Density-matrix conditions for 1,5-naphthyridine in the Hubbard model

The molecule is C₈H₆N₂, with the SMILES c1cnc2cccnc2c1. Its 10 heavy atoms, numbered in that order, have one π orbital each, and the 11 bonds are 1–2–…–10, 1–10 and 4–9. The Hamiltonian is H = −t Σ hᵢⱼ + Σ εᵢnᵢ + U Σ nᵢ↑nᵢ↓, where hᵢⱼ = Σσ (c†ᵢσ cⱼσ + h.c.) hops along a bond. Here t = 1 and U = 2, so energies are in units of t. The site energy εᵢ is −0.5 on nitrogens 3 and 8, and 0 elsewhere.

We bound E₀, the lowest energy of this finite lattice model with 10 π electrons and any spin, by minimizing ⟨H⟩ under conditions that every two-electron density matrix obeys. The dual solutions are verified in interval arithmetic.

Bounds are rounded outwards (lower ones down, upper ones up). Gaps, gains and their percentages come from the printed numbers.

The Hückel levels are −2.410, −1.746, −1.430, −1, −0.807, 0.450, 1, 1.141, 1.577 and 2.226, so 10 free electrons close a shell below a gap of 1.257. The best determinant found gives E₀ ≤ −9.7504 and a Lanczos vector of spin 0 over 63,504 determinants gives E₀ ≤ −10.4027, a correlation energy of 0.6523.

Averaged over spin rotations and the symmetry (1↔6, 2↔7, 3↔8, 4↔9, 5↔10), the one- and two-electron density matrices have 1355 distinct entries, which fix ⟨H⟩ and are tied by ⟨Σnᵢ⟩ = 10 and ⟨c†c(Σnᵢ − 10)⟩ = 0. Condition D asks for ⟨A†A⟩ ≥ 0 for every combination A of products cc, which gives blocks of 55 singlet and 45 triplet pairs. Alone, it lets all 45 electron pairs take the ground state of two electrons with the one-body terms divided by 9. That energy is at least −0.4937 for a singlet and −0.4619 for a triplet, so E₀ ≥ 45×(−0.4937) = −22.2165. This puts 8.81 electrons in one orbital.

Q does the same for c†c†, and G for c†c less a constant, with 100 charge and 100 spin operators. T1 and T2 ask for ⟨A†A + AA†⟩ ≥ 0 with A made of ccc or of c†cc, in which three-electron terms cancel. Here their terms lie on at most two atoms or on one of the 14 connected triples. Symmetry splits the blocks further.

conditions | largest block | seconds | E₀ ≥ | gap/correlation energy
DQ | 30 | 2.7 | −11.868 | 225%
DG | 50 | 8.4 | −10.581 | 27%
DQG | 50 | 9.6 | −10.5458 | 22%
DQG + T1 | 59 | 11 | −10.5037 | 15%
DQG + T2 terms within a bond | 50 | 9.7 | −10.5458 | 22%
DQG + T2 terms on any two atoms | 140 | 14 | −10.5044 | 16%
DQG + T1 + T2 | 182 | 27 | −10.4505 | 7.3%

The optima found violate the missing conditions by these lowest eigenvalues, for A with a unit vector of coefficients over distinct products of spin orbitals.

optimum | Q (singlet, triplet) | G (charge, spin) | T1 (spin ½, 3/2) | T2 (spin ½, 3/2)
D | −3.7, −3.7 | −8.5, −35 | −3.2, −2.4 | −17, −17
DQ | imposed | −0.40, −0.40 | −0.085, −0.029 | −0.40, −0.29
DG | −0.056, −0.0063 | imposed | −0.016, ≥ 0 | −0.021, −0.0076
DQG | imposed | imposed | −0.0049, ≥ 0 | −0.0088, −0.0074
DQG + T1 | imposed | imposed | imposed | −0.0064, −0.0073

A most violated T2 operator at the DQG optimum has 20%, 76% and 4% of its weight on one, two and three atoms. Of the 0.0953 that T1 and T2 gain together, T1 alone brings 44% and T2 within bonds 0%. Taking one block out of DQG lowers its unrounded bound by 0.248 for G's spin block, 0.115 for G's charge block, 0.027 for D's singlets, 0.027 for Q's singlets, 0.002 for D's triplets and 0.002 for Q's triplets. Some of the uncertified optimal moments compare with the symmetry-averaged trial state's as follows.

moment | DQ | DQG | all five | trial state
⟨n₁⟩ | 0.991 | 0.987 | 0.987 | 0.987
⟨n₂⟩ | 0.969 | 0.955 | 0.952 | 0.952
⟨n₃⟩ | 1.076 | 1.108 | 1.112 | 1.112
⟨n₄⟩ | 0.981 | 0.975 | 0.974 | 0.974
⟨n₅⟩ | 0.983 | 0.975 | 0.975 | 0.975
⟨n₁↑n₁↓⟩ | 0.089 | 0.164 | 0.170 | 0.175
⟨n₂↑n₂↓⟩ | 0.079 | 0.149 | 0.155 | 0.159
⟨n₃↑n₃↓⟩ | 0.136 | 0.225 | 0.236 | 0.240
⟨n₄↑n₄↓⟩ | 0.087 | 0.164 | 0.179 | 0.185
⟨n₅↑n₅↓⟩ | 0.086 | 0.153 | 0.161 | 0.166
⟨h₁₂⟩ | 1.103 | 1.146 | 1.141 | 1.140
⟨h₁,₁₀⟩ | 1.363 | 1.347 | 1.359 | 1.374
⟨h₂₃⟩ | 1.359 | 1.341 | 1.354 | 1.369
⟨h₃₄⟩ | 1.014 | 1.045 | 1.050 | 1.046
⟨h₄₅⟩ | 1.017 | 1.049 | 1.053 | 1.050
⟨S₁·S₂⟩ | −0.412 | −0.217 | −0.200 | −0.193
⟨S₁·S₁₀⟩ | −0.605 | −0.291 | −0.287 | −0.287
⟨S₂·S₃⟩ | −0.602 | −0.286 | −0.282 | −0.282
⟨S₃·S₄⟩ | −0.351 | −0.174 | −0.164 | −0.156
natural occupation 4 | 1.929 | 1.929 | 1.931 | 1.942
natural occupation 5 | 1.929 | 1.894 | 1.899 | 1.915
natural occupation 6 | 0.071 | 0.107 | 0.105 | 0.087
natural occupation 7 | 0.071 | 0.069 | 0.065 | 0.055

As the electron number N varies, the first three rungs give these lower bounds.

N | best determinant | trial spin | E₀ ≤ | DQ | DG | DQG | last gap/correlation energy
8 | −9.965 | 0 | −10.507 | −11.649 | −10.807 | −10.715 | 38%
9 | −10.008 | 1/2 | −10.571 | −11.938 | −10.864 | −10.793 | 39%
10 | −9.7504 | 0 | −10.4027 | −11.868 | −10.581 | −10.5458 | 22%
11 | −8.307 | 1/2 | −8.864 | −10.204 | −9.260 | −9.074 | 38%
12 | −6.551 | 0 | −7.118 | −8.185 | −7.532 | −7.261 | 25%